Casimir bounds for a Heisenberg magnet in a field on an infinite strip of fused hexagons

Site i has spin sᵢ and spin vector Sᵢ (ħ = 1). H is the sum of h over all shifts of the site numbers by multiples of 4. Enclose the ground-state energy per cell, e₀, for
  (a) h = S₁·S₂ + S₁·S₃ + S₂·S₄ + S₃·S₅ + S₄·S₆ − 4(S₁ᶻ + S₂ᶻ + S₃ᶻ + S₄ᶻ), with spin 3/2 on sites 1 and 2; 1 on sites 3 and 4
  (b) h = 3S₁·S₂ + S₁·S₃ + 2S₂·S₄ + 2S₃·S₅ + 2S₄·S₆ − 4(S₁ᶻ + S₂ᶻ + S₃ᶻ + S₄ᶻ), with all spins 1/2

Bounds are rounded outwards (lower ones down, upper ones up). Percentages come from the rounded numbers as printed.

(a) Giving each term its own lowest eigenvalue, e₀ ≥ −135/4. Larger blocks can do better, and the addition of angular momenta solves some of them. Translates of a term count as the same term.

Two groups of sites whose spins add up to p and q have, at total spin S, a scalar product of at least [S(S+1) − p(p+1) − q(q+1)]/2. When a block's field μ equals one of its allowed values of S, S(S+1)/2 − μS is least there. Allowing single bonds to take shares of the field, write h as the sum of the left sides in
  −S₃ᶻ ≥ −1
  −S₄ᶻ ≥ −1
  S₅·S₃ − (3/2)(S₃ + S₅)ᶻ ≥ (15/4 − 15/4 − 2)/2 − 9/4 = −13/4
  S₁·S₂ − (S₁ + S₂)ᶻ ≥ (2 − 2·(15/4))/2 − 1 = −15/4
  S₁·S₃ − (3/2)(S₁ + S₃)ᶻ ≥ −13/4
  S₆·S₄ − (3/2)(S₄ + S₆)ᶻ ≥ −13/4
  S₂·S₄ − (3/2)(S₂ + S₄)ᶻ ≥ −13/4
The shared terms add up: −1 − 1·(3/2) − 1·(3/2) = −4 for S₃ᶻ, S₄ᶻ, S₂ᶻ; −1·(3/2) − 1 − 1·(3/2) = −4 for S₁ᶻ. So e₀ ≥ −75/4 = −18.75.

Allowing stars (a site with some of its neighbours), write h as the sum of the left sides in
  S₁·S₂ − 2(S₁ + S₂)ᶻ ≥ (6 − 2·(15/4))/2 − 4 = −19/4
  (1/2)[S₅·(S₃ + S₇) − (3/2)(S₃ + S₅ + S₇)ᶻ] ≥ (1/2)[(15/4 − 15/4 − 6)/2 − 9/4] = −21/8
  (1/2)[S₅·(S₃ + S₇) − (5/2)(S₃ + S₅ + S₇)ᶻ] ≥ (1/2)[(35/4 − 15/4 − 6)/2 − 25/4] = −27/8
  (1/2)[S₆·(S₄ + S₈) − (3/2)(S₄ + S₆ + S₈)ᶻ] ≥ −21/8
  (1/2)[S₆·(S₄ + S₈) − (5/2)(S₄ + S₆ + S₈)ᶻ] ≥ −27/8
Here −1·2 − (1/2)·(3/2) − (1/2)·(5/2) = −4 for S₁ᶻ, S₂ᶻ; 1/2 + 1/2 = 1 for S₃·S₅, S₁·S₃, S₄·S₆, S₂·S₄; −(1/2)·3 − (1/2)·5 = −4 for S₃ᶻ, S₄ᶻ. So e₀ ≥ −67/4 = −16.75.

For an upper bound, take coherent spins in a plane that contains the field, with sites 1 to 4 at 300°, 60°, 60°, 300° from the field in every cell. Each bond gives its coupling times sᵢsⱼ times a cosine, and each site its field term with sᵢ times a cosine. Leaving out any zeros, ⟨h⟩ = (9/4)·(−1/2) + (3/2)·(−1/2) + (3/2)·(−1/2) + (3/2)·(−1/2) + (3/2)·(−1/2) − 6·(1/2) − 6·(1/2) − 4·(1/2) − 4·(1/2) = −113/8 = −14.125.

Hence −16.75 ≤ e₀ ≤ −14.125, a gap of 19% of the trial energy's depth below the spectrum's mean (at 0).

(b) Term by term, e₀ ≥ −31/2.

If the spins of two groups of sites add up to p ≥ q, the scalar product of their spin vectors is at least −q(p + 1). Allowing single bonds to take shares of the field, write h as the sum of the left sides in
  −S₃ᶻ ≥ −1/2
  −S₄ᶻ ≥ −1/2
  2[S₅·S₃ − (S₃ + S₅)ᶻ] ≥ 2[(2 − 2·(3/4))/2 − 1] = −3/2
  2S₁·S₂ ≥ −2·(1/2)·(3/2) = −3/2
  S₁·S₂ − (S₁ + S₂)ᶻ ≥ (2 − 2·(3/4))/2 − 1 = −3/4
  S₁·S₃ − (S₁ + S₃)ᶻ ≥ −3/4
  2[S₆·S₄ − (S₄ + S₆)ᶻ] ≥ −3/2
  S₂·S₄ ≥ −(1/2)·(3/2) = −3/4
  S₂·S₄ − (S₂ + S₄)ᶻ ≥ −3/4
Here −1 − 2 − 1 = −4 for S₃ᶻ, S₄ᶻ, S₂ᶻ; −2 − 1 − 1 = −4 for S₁ᶻ; 2 + 1 = 3 for S₁·S₂; 1 + 1 = 2 for S₂·S₄. So e₀ ≥ −17/2 = −8.5.

Allowing stars, write h as the sum of the left sides in
  (1/2)[S₅·S₃ − (S₃ + S₅)ᶻ] ≥ (1/2)[(2 − 2·(3/4))/2 − 1] = −3/8
  (1/3)S₁·S₂ ≥ −(1/3)·(1/2)·(3/2) = −1/4
  (3/2)[S₁·S₂ − (S₁ + S₂)ᶻ] ≥ (3/2)[(2 − 2·(3/4))/2 − 1] = −9/8
  (1/6)S₅·(S₃ + S₆) ≥ −(1/6)·(1/2)·2 = −1/6
  (1/3)[S₅·(S₃ + S₆) − (3/2)(S₃ + S₅ + S₆)ᶻ] ≥ (1/3)[(15/4 − 3/4 − 2)/2 − 9/4] = −7/12
  S₅·(S₃ + S₇) − (3/2)(S₃ + S₅ + S₇)ᶻ ≥ (15/4 − 3/4 − 2)/2 − 9/4 = −7/4
  (4/3)[S₆·(S₄ + S₈) − (3/2)(S₄ + S₆ + S₈)ᶻ] ≥ (4/3)[(15/4 − 3/4 − 2)/2 − 9/4] = −7/3
  (2/3)S₆·(S₄ + S₅ + S₈) ≥ −(2/3)·(1/2)·(5/2) = −5/6
Here 1/2 + 1/6 + 1/3 + 1 = 2 for S₃·S₅; −1/2 − 3/2 − (1/3)·(3/2) − 1·(3/2) = −4 for S₁ᶻ; −1/2 − (1/3)·(3/2) − 1·3 = −4 for S₃ᶻ; 1/3 + 3/2 + 1/6 + 1/3 + 2/3 = 3 for S₁·S₂; −3/2 − (1/3)·(3/2) − (4/3)·(3/2) = −4 for S₂ᶻ; 4/3 + 2/3 = 2 for S₄·S₆, S₂·S₄; −(4/3)·3 = −4 for S₄ᶻ. So e₀ ≥ −89/12 ≥ −7.4167.

For an upper bound, take the state, repeated every eight sites, with
  S₆ and S₄ + S₅ + S₈ (spin 3/2) coupled to spin 1 up, with scalar product −5/4 and ⟨S₄ᶻ⟩ = ⟨S₅ᶻ⟩ = ⟨S₈ᶻ⟩ = 5/12, ⟨S₆ᶻ⟩ = −1/4
  the singlet S₁·S₂ = −3/4
  S₃ᶻ = S₇ᶻ = 1/2
In a group of sites at its largest spin p, Sᵢ acts as sᵢ/p times the group's spin, and an inner bond gives sᵢsⱼ. The moments follow from a rule: if spins p and q are coupled to total spin S with Sᶻ = S, the first has the mean z component [S(S+1) + p(p+1) − q(q+1)]/(2S + 2). A bond between separate factors of the state gives ⟨Sᵢᶻ⟩⟨Sⱼᶻ⟩. Two cells give e₀ ≤ [3·(−3/4) + 2·(1/2)·(5/12) + 2·(−5/12) + 3·(−5/12) + (5/12)·(1/2) + 2·(−5/12) − 4·2]/2 = −301/48 ≤ −6.2708.

Hence −7.4167 ≤ e₀ ≤ −6.2708, a gap of 18% of the trial energy's depth below the spectrum's mean (at 0). A ring of 12 sites gives −6.701 (uncertified).